A two-dimensional donor in a disc with a harmonic potential: local-energy bounds

In effective atomic units, H = −½∇² − 1/r + ½r² acts in the 2D continuum region r < 1.5, with ψ = 0 at r = 1.5. States go as e^(imφ). Bound E, the lowest level with m = 0, from both sides. Levels are counted within that sector.

Bounds are rounded outwards (lower ones down, upper ones up). Gaps and shortfalls come from the printed numbers.

The term ½r² is at least 0. Removing the wall at r = 1.5 lowers every level, to the Coulomb level n = 1/2, so E ≥ −1²/(2·0.5²) = −2.000.

Put r = 1.5x and write the radial function as f(x). On 0 < x < 1,
  Hf = [−16x f″ − 16f′ − (48 − 81x³)f]/(72x).
The boundary condition is f(1) = 0. If f > 0 inside, E lies between the extremes of the local energy e = Hf/f (Barta). For e to stay finite, f needs f′(0) = −3f(0) (the cusp) and f″(1) = −f′(1).

For f = a₀ + a₁x + a₂x² + a₃x³ that means 3a₀ + a₁ = 0, a₀ + a₁ + a₂ + a₃ = 0 and a₁ + 4a₂ + 9a₃ = 0, so f = 1 − 3x + 3x² − x³ = (1 − x)(1 − 2x + x²). It has a multiple zero at an end, and gives no two-sided bound.

Degree 5 allows:
  f = (1 − x)(9 − 18x + 19x² − 11x³ + 3x⁴) = 9 − 27x + 37x² − 30x³ + 14x⁴ − 3x⁵,
  f′ = −27 + 74x − 90x² + 56x³ − 15x⁴,
  f″ = 74 − 180x + 168x² − 60x³,
  72x·Hf = −1072x + 2544x² − 1415x³ − 1659x⁴ + 3141x⁵ − 2430x⁶ + 1134x⁷ − 243x⁸,
  e = (−1072 + 1472x + 57x² − 1602x³ + 1539x⁴ − 891x⁵ + 243x⁶)/(648 − 1296x + 1368x² − 792x³ + 216x⁴).
Expand both polynomials in x^j(1 − x)^(6 − j):
j | numerator | denominator | ratio
0 | −1072 | 648 | −1.654
1 | −4960 | 2592 | −1.914
2 | −8663 | 4608 | −1.880
3 | −8094 | 4680 | −1.729
4 | −4285 | 2808 | −1.526
5 | −1463 | 936 | −1.563
6 | −254 | 144 | −1.764
The denominators are positive, so f has no other zero and e is a weighted mean of the ratios. Rows 1 and 4, rounded outwards, prove −1.914 ≤ E ≤ −1.525. Subdivision sharpens that to −1.815 ≤ E ≤ −1.626, with e least near x = 0.30.

Degree 9 does better:
  f = (1 − x)(1011 − 2022x + 2265x² − 1842x³ + 1350x⁴ − 852x⁵ + 426x⁶ − 140x⁷ + 24x⁸) = 1011 − 3033x + 4287x² − 4107x³ + 3192x⁴ − 2202x⁵ + 1278x⁶ − 566x⁷ + 164x⁸ − 24x⁹,
  f′ = −3033 + 8574x − 12321x² + 12768x³ − 11010x⁴ + 7668x⁵ − 3962x⁶ + 1312x⁷ − 216x⁸,
  f″ = 8574 − 24642x + 38304x² − 44040x³ + 38340x⁴ − 23772x⁵ + 9184x⁶ − 1728x⁷,
  72x·Hf = −128784x + 385632x² − 538125x³ + 481911x⁴ − 283185x⁵ + 49733x⁶ + 117784x⁷ − 155130x⁸ + 104670x⁹ − 45846x¹⁰ + 13284x¹¹ − 1944x¹²,
  e = (−128784 + 256848x − 281277x² + 200634x³ − 82551x⁴ − 32818x⁵ + 84966x⁶ − 70164x⁷ + 34506x⁸ − 11340x⁹ + 1944x¹⁰)/(72792 − 145584x + 163080x² − 132624x³ + 97200x⁴ − 61344x⁵ + 30672x⁶ − 10080x⁷ + 1728x⁸).
Expand both polynomials in x^j(1 − x)^(10 − j):
j | numerator | denominator | ratio
0 | −128784 | 72792 | −1.76921
1 | −1030992 | 582336 | −1.77044
2 | −3764925 | 2128464 | −1.76885
3 | −8257134 | 4666032 | −1.76963
4 | −12023277 | 6792336 | −1.77012
5 | −12157042 | 6869232 | −1.76978
6 | −8666381 | 4898448 | −1.76921
7 | −4317670 | 2439792 | −1.76969
8 | −1443829 | 815832 | −1.76976
9 | −294338 | 166320 | −1.76971
10 | −28036 | 15840 | −1.76995
Rows 1 and 2, rounded outwards, prove −1.77045 ≤ E ≤ −1.76884. Subdivision sharpens that to −1.76995 ≤ E ≤ −1.76920, with e least at x = 1.

The next level in the sector is Δ ≈ 5.95 higher. Polynomials fitted to flatten e about a numerical solution's energy, checked exactly, give:
degree | lower | upper | gap/Δ | seconds
5 | −1.84 | −1.63 | 0.035 | 0.006
7 | −1.7721 | −1.7665 | 9.4e-4 | 0.01
9 | −1.769677 | −1.769576 | 1.7e-5 | 0.02
11 | −1.7696275 | −1.7696260 | 2.5e-7 | 0.02

At E ≈ −1.770 the eigenfunction's series begins 1 − 3x + 4.24x² − 4.07x³ + 3.19x⁴ − 2.29x⁵, and f/1011 begins 1 − 3x + 4.24x² − 4.06x³ + 3.16x⁴ − 2.18x⁵. The printed f of degree 9 has ⟨r⟩ ≈ 0.4162, against 0.4162 for the eigenfunction (both uncertified). Its bounds are 1.3e-4 Δ apart, while its mean energy agrees with E to 1e-8 Δ. The comparison bound falls short of the best upper bound by 0.039 Δ (free atom).

The sector's lowest level of H + gr² is concave in g, with slope ⟨r²⟩. Local-energy bounds put it above −1.74583 at g = 0.1, above −1.79370 at g = −0.1 and below −1.76962 at g = 0. The two chords give 0.2379 ≤ ⟨r²⟩ ≤ 0.2408.